Bounds without integrals for a well between two plateaus

(a) A particle on the line has H = −d²/dx² + V with V = −(1/2) tanh³x + 4 tanh²x − (1/2) tanh x (ħ²/2m = 1). E₀ is its lowest energy. Enclose E₀ between the extremes of local energies.
(b) As in (a), with V = −(1/2) tanh³x + 8 tanh²x − (1/2) tanh x.
(c) As in (a), with V = −(1/2) tanh³x + 20 tanh²x − (1/2) tanh x.

Bounds are rounded outwards (lower ones down, upper ones up). Gaps and percentages come from the rounded numbers as printed.

(a) Put t = tanh x ∈ (−1, 1), so that t′ = 1 − t² and V = −t³/2 + 4t² − t/2, which tends to 5 on the left and 3 on the right.

The positive function φ = exp(−∫W dx) has the local energy U = Hφ/φ = V + W′ − W². Barta's inequality gives E₀ ≥ inf U. If φ has finite energy, its energy is an average of U, so E₀ ≤ sup U too.

With W = bt + a, U = −t³/2 + (−b² − b + 4)t² − (2ab + 1/2)t + b − a², and inf U is largest near a = −0.215 and b = 1.47. For W = 29t/20 − 1/5,
  W′ = 29/20 − 29t²/20 and W² = 841t²/400 − 29t/50 + 1/25
  U = −t³/2 + 179t²/400 + 2t/25 + 141/100
  U − 7/5 = −t³/2 + 179t²/400 + 2t/25 + 1/100 = (t + 1/12)²(637/1200 − t/2) + (1091/172800 − t/200) ≥ 0
so E₀ ≥ 7/5 = 1.4.

The same form can make sup U small instead. For W = 8t/5 − 1/4,
  W′ = 8/5 − 8t²/5 and W² = 64t²/25 − 4t/5 + 1/16
  U = −t³/2 − 4t²/25 + 3t/10 + 123/80
  81/50 − U = t³/2 + 4t²/25 − 3t/10 + 33/400 = (t − 2/5)²(t/2 + 101/201) + (289/5025)(t + 13/68)² ≥ 0
so E₀ ≤ 81/50 = 1.62. Here W runs from −37/20 to 27/20, so φ decays at both ends.

So 1.400 ≤ E₀ ≤ 1.620, a gap of 15% of the binding energy (1.50 below the continuum at 3). Numerically (uncertified) E₀ ≈ 1.4992. On the same scale the lower bound misses it by 6.6%, and the upper by 8.1%.

(b) Put t = tanh x ∈ (−1, 1), so that t′ = 1 − t² and V = −t³/2 + 8t² − t/2, which tends to 9 on the left and 7 on the right.

With W = bt + a, U = −t³/2 + (−b² − b + 8)t² − (2ab + 1/2)t + b − a², and inf U is largest near a = −0.135 and b = 2.31. For W = 23t/10 − 1/8,
  W′ = 23/10 − 23t²/10 and W² = 529t²/100 − 23t/40 + 1/64
  U = −t³/2 + 41t²/100 + 3t/40 + 731/320
  U − 34/15 = −t³/2 + 41t²/100 + 3t/40 + 17/960 = (1 − t)[(1/2)(t + 9/100)² + 219/20000] + 13/4800 ≥ 0
so E₀ ≥ 34/15 > 2.266.

The same form can make sup U small instead. For W = 29t/12 − 7/48,
  W′ = 29/12 − 29t²/12 and W² = 841t²/144 − 203t/288 + 49/2304
  U = −t³/2 − 37t²/144 + 59t/288 + 5519/2304
  623/256 − U = t³/2 + 37t²/144 − 59t/288 + 11/288 = (t + 1)[(1/2)(t − 35/144)² + 359/41472] ≥ 0
so E₀ ≤ 623/256 < 2.434. Here W runs from −41/16 to 109/48, so φ decays at both ends.

So 2.266 ≤ E₀ ≤ 2.434, a gap of 7.1% of the zero-point energy (2.36). Numerically (uncertified) E₀ ≈ 2.3496. On the same scale the lower bound misses it by 3.5%, and the upper by 3.6%.

(c) Put t = tanh x ∈ (−1, 1), so that t′ = 1 − t² and V = −t³/2 + 20t² − t/2, which tends to 21 on the left and 19 on the right.

With W = bt + a, U = −t³/2 + (−b² − b + 20)t² − (2ab + 1/2)t + b − a², and inf U is largest near a = −0.0747 and b = 3.95. For W = 79t/20 − 3/40,
  W′ = 79/20 − 79t²/20 and W² = 6241t²/400 − 237t/400 + 9/1600
  U = −t³/2 + 179t²/400 + 37t/400 + 6311/1600
  U − 63/16 = −t³/2 + 179t²/400 + 37t/400 + 11/1600 = (t + 1/10)²(111/208 − t/2) + (9/650)(t − 1/3)² ≥ 0
so E₀ ≥ 63/16 > 3.937.

The same form can make sup U small instead. For W = 81t/20 − 3/40,
  W′ = 81/20 − 81t²/20 and W² = 6561t²/400 − 243t/400 + 9/1600
  U = −t³/2 − 181t²/400 + 43t/400 + 6471/1600
  1013/250 − U = t³/2 + 181t²/400 − 43t/400 + 61/8000 = (t − 1/10)²(t/2 + 839/1520) + (1/1900)(t − 2)² ≥ 0
so E₀ ≤ 1013/250 = 4.052. Here W runs from −33/8 to 159/40, so φ decays at both ends.

So 3.937 ≤ E₀ ≤ 4.052, a gap of 2.9% of the zero-point energy (4.00). Numerically (uncertified) E₀ ≈ 3.9935. On the same scale the lower bound misses it by 1.4%, and the upper by 1.5%.